A moment bootstrap for the attractive Hubbard model on the honeycomb bilayer at n = 1

Spin-½ electrons move on an infinite two-dimensional lattice with sites A, B, C and D in each cell. Each cell's bonds, with the far end's cell offset in brackets, are of two types:
  α: A–B, C–D, B–A(1,0), D–C(1,0), B–A(0,1), D–C(0,1)
  β (between the layers): A–C, B–D
Each site has four bonds.

  H = −Σ_bonds t T_ij + Σ_sites (U/2) q_i²,

with T_ij = Σ_σ (c†_iσ c_jσ + h.c.) and q_i = n_i − 1. Here t = 1 and U = −4. There is n = 1 electron per site, and e is the ground-state energy per site. Which families of operators raise the lower bound on e most?

Bounds on e are rounded outwards (lower ones down, upper ones up). Gaps and percentages come from the rounded bounds.

For any operators O_a, the matrix ⟨O_a† O_b⟩ is positive semidefinite. The expectation values (moments) of a ground state averaged over the symmetries of H, particle–hole included, obey this. So the least energy of all symmetric moments that do, and that have the given density, is a lower bound, which a sum of squares certifies. Sites are named by position, so B10 is site B of cell (1,0). The equation of motion
  [c↑(A11), H] = −[c↑(B01) + c↑(B10) + c↑(B11) + c↑(C11)] − 4(n↓(A11) − ½) c↑(A11)
suggests which O to try.

Positive density matrices on single bonds, kept throughout, give e ≥ −5.1232. At that optimum the amplitudes g = ⟨c†_i↑ c_j↑⟩ around a site have Σg² = 4 × 0.485² ≈ 0.941, above Pauli's limit ⟨n↑⟩(1 − ⟨n↑⟩) = 0.500 × 0.500 ≈ 0.250. Operators are taken from windows: those of radius 0 to 2, counted in bonds, around the sites A00 B00 C00 D00 A01 hold 5, 14 and 31 sites. Taking as O every c_i and c†_i in the largest window gives −3.5918. That optimum has Σg² = 3 × 0.2227² + 0.1801² ≈ 0.181. The site is empty, spin up, spin down or doubly occupied with probabilities 0.4738, 0.0262, 0.0262 and 0.4738, for which Cauchy–Schwarz allows 0.0262(√0.4738 + √0.4738)² ≈ 0.050, so no state has these moments. Adding b_iσ = (2n_i,−σ − 1)c_iσ gives −3.0545. With windows of radius 0, 1 and 2 this bound is −3.5405, −3.0961 and −3.0545.

Upper bounds come from trial states. Uncorrelated sites, filled at random so as to minimize just the on-site terms, have energy −2. A Hartree–Fock state (densities that differ by up to 1.35 on equivalent sites) gives e ≤ −2.8111. Separate strips holding 7/8 of the bonds, in matrix-product states of bond dimension 120, give e ≤ −2.7723. A gap is the distance from a lower bound to −2.8111, relative to the energy −2 + 2.8111 = 0.8111 gained over the uncorrelated sites.

Each round now tries every remaining family and keeps the best. One-site operators fill the window of radius 2, and the others that of radius 1, which has 18 bonds. Here a pair i, j is a bond; l is two bonds from i; S is the spin. Adjoints and all spin components are included. The 4-site ρ is the density matrix of the sites A00 B00 C00 D00. A ground state also has ⟨[H, O]⟩ = 0, which is tried for number-conserving O of low degree whose equation needs no new moments. Trials above a size limit were skipped. Each entry is the rise of the rounded lower bound, in percent of the distance 0.2434 from −3.0545 to the upper bound, and 0 stands for anything under 0.05.
family | new moments at first | round 1 | round 2 | round 3 | round 4 | round 5 | round 6
{n_i, n_i², S_i, c†_i c_j} | 186 | 0 | 0 | 0 | 0 | 0.2 | kept
{c_i c_i, c_i c_j} | 69 | 0 | 0 | 0 | 0 | 0 | not tried
q_i c_j | 100 | 7.5 | 3.2 | 1.7 | 1.3 | kept | kept
S_i c_j | 134 | 7.3 | 6.9 | 4.2 | kept | kept | kept
c†_i c_j c_j | 99 | 3.0 | 1.0 | 0.7 | 0.7 | not tried | not tried
S_i S_j | 67 | 0 | 0 | 0 | 0 | 0 | not tried
S_i b_j | 134 | 7.6 | kept | kept | kept | kept | kept
S_i c_l | 324 | 3.6 | 7.8 | kept | kept | kept | kept
4-site ρ | 160 | 0 | 0 | 0 | 0 | 0.1 | not tried
⟨[H, O]⟩ = 0 | 0 | 0 | 0 | 0 | 0 | 0 | 0.2
Once S_i b_j is in, the gain from S_i c_l grows from 3.6% to 7.8%.

In the ladder each row adds to those above it. The last columns are some uncertified means at one optimum. Sums and limits use their unrounded values.
added | moments | largest matrix | seconds for this solve alone | lower bound | gap | q_i² | T_ij on α | T_ij on β | S_i·S_j on α | S_i·S_j on β | Σg² | its Cauchy–Schwarz limit
bonds only | 13 | 4 | <0.1 | −5.1232 | 285% | 0.621 | 1.940 | 1.940 | −0.284 | −0.284 | 0.941 | 0.235
c_i | 23 | 31 | <0.1 | −3.5918 | 96% | 0.948 | 0.891 | 0.721 | −0.039 | −0.031 | 0.181 | 0.050
b_i | 46 | 62 | <0.1 | −3.0545 | 30% | 0.788 | 0.804 | 0.544 | −0.082 | −0.061 | 0.140 | 0.167
S_i b_j | 180 | 98 | 0.1 | −3.0361 | 28% | 0.774 | 0.804 | 0.562 | −0.050 | −0.017 | 0.141 | 0.175
S_i c_l | 692 | 154 | 2 | −3.0171 | 25% | 0.773 | 0.804 | 0.531 | −0.046 | −0.009 | 0.139 | 0.176
S_i c_j | 1088 | 190 | 3 | −3.0068 | 24% | 0.759 | 0.813 | 0.539 | −0.044 | −0.021 | 0.142 | 0.183
q_i c_j | 1386 | 226 | 6 | −3.0036 | 24% | 0.759 | 0.811 | 0.538 | −0.043 | −0.021 | 0.142 | 0.183
{n_i, n_i², S_i, c†_i c_j} | 1554 | 226 | 8 | −3.0031 | 24% | 0.759 | 0.810 | 0.541 | −0.043 | −0.021 | 0.141 | 0.183
⟨[H, O]⟩ = 0 | 1554 | 226 | 7 | −3.0027 | 24% | 0.753 | 0.817 | 0.545 | −0.044 | −0.022 | 0.144 | 0.186
all the others at once | 2195 | 262 | 15 | −2.9756 | 20% | 0.735 | 0.834 | 0.510 | −0.048 | −0.021 | 0.147 | 0.195
A spin with four neighbours has Σ_j S_i·S_j ≥ −1.5. In the row 'c_i', a site holds a spin with probability 0.052, which allows −0.078, yet the sum is −0.149. The later rows respect this to 0.01.

From the bound −3.0027 after round 6, leaving out c_i costs 0.1823; b_i costs 0.0540; S_i c_l costs 0.0117; S_i b_j costs 0.0102; S_i c_j costs 0.0084; q_i c_j costs 0.0033; {n_i, n_i², S_i, c†_i c_j} costs 0.0009; ⟨[H, O]⟩ = 0 costs 0.0004.

The gap 0.1645 of the best bound splits among the terms of H by the difference of their uncertified means:
term | coefficient per site | mean in the bound | in the best trial state | part of the gap
q_i² | −2 | 0.73473 | 0.72771 | 0.0140
T_ij on α bonds | −1.5 | 0.83417 | 0.71555 | 0.1779
T_ij on β bonds | −0.5 | 0.50962 | 0.56486 | −0.0276
These approximate parts add up to 0.1643.

Result: −2.9756 ≤ e ≤ −2.8111, a gap of 20%.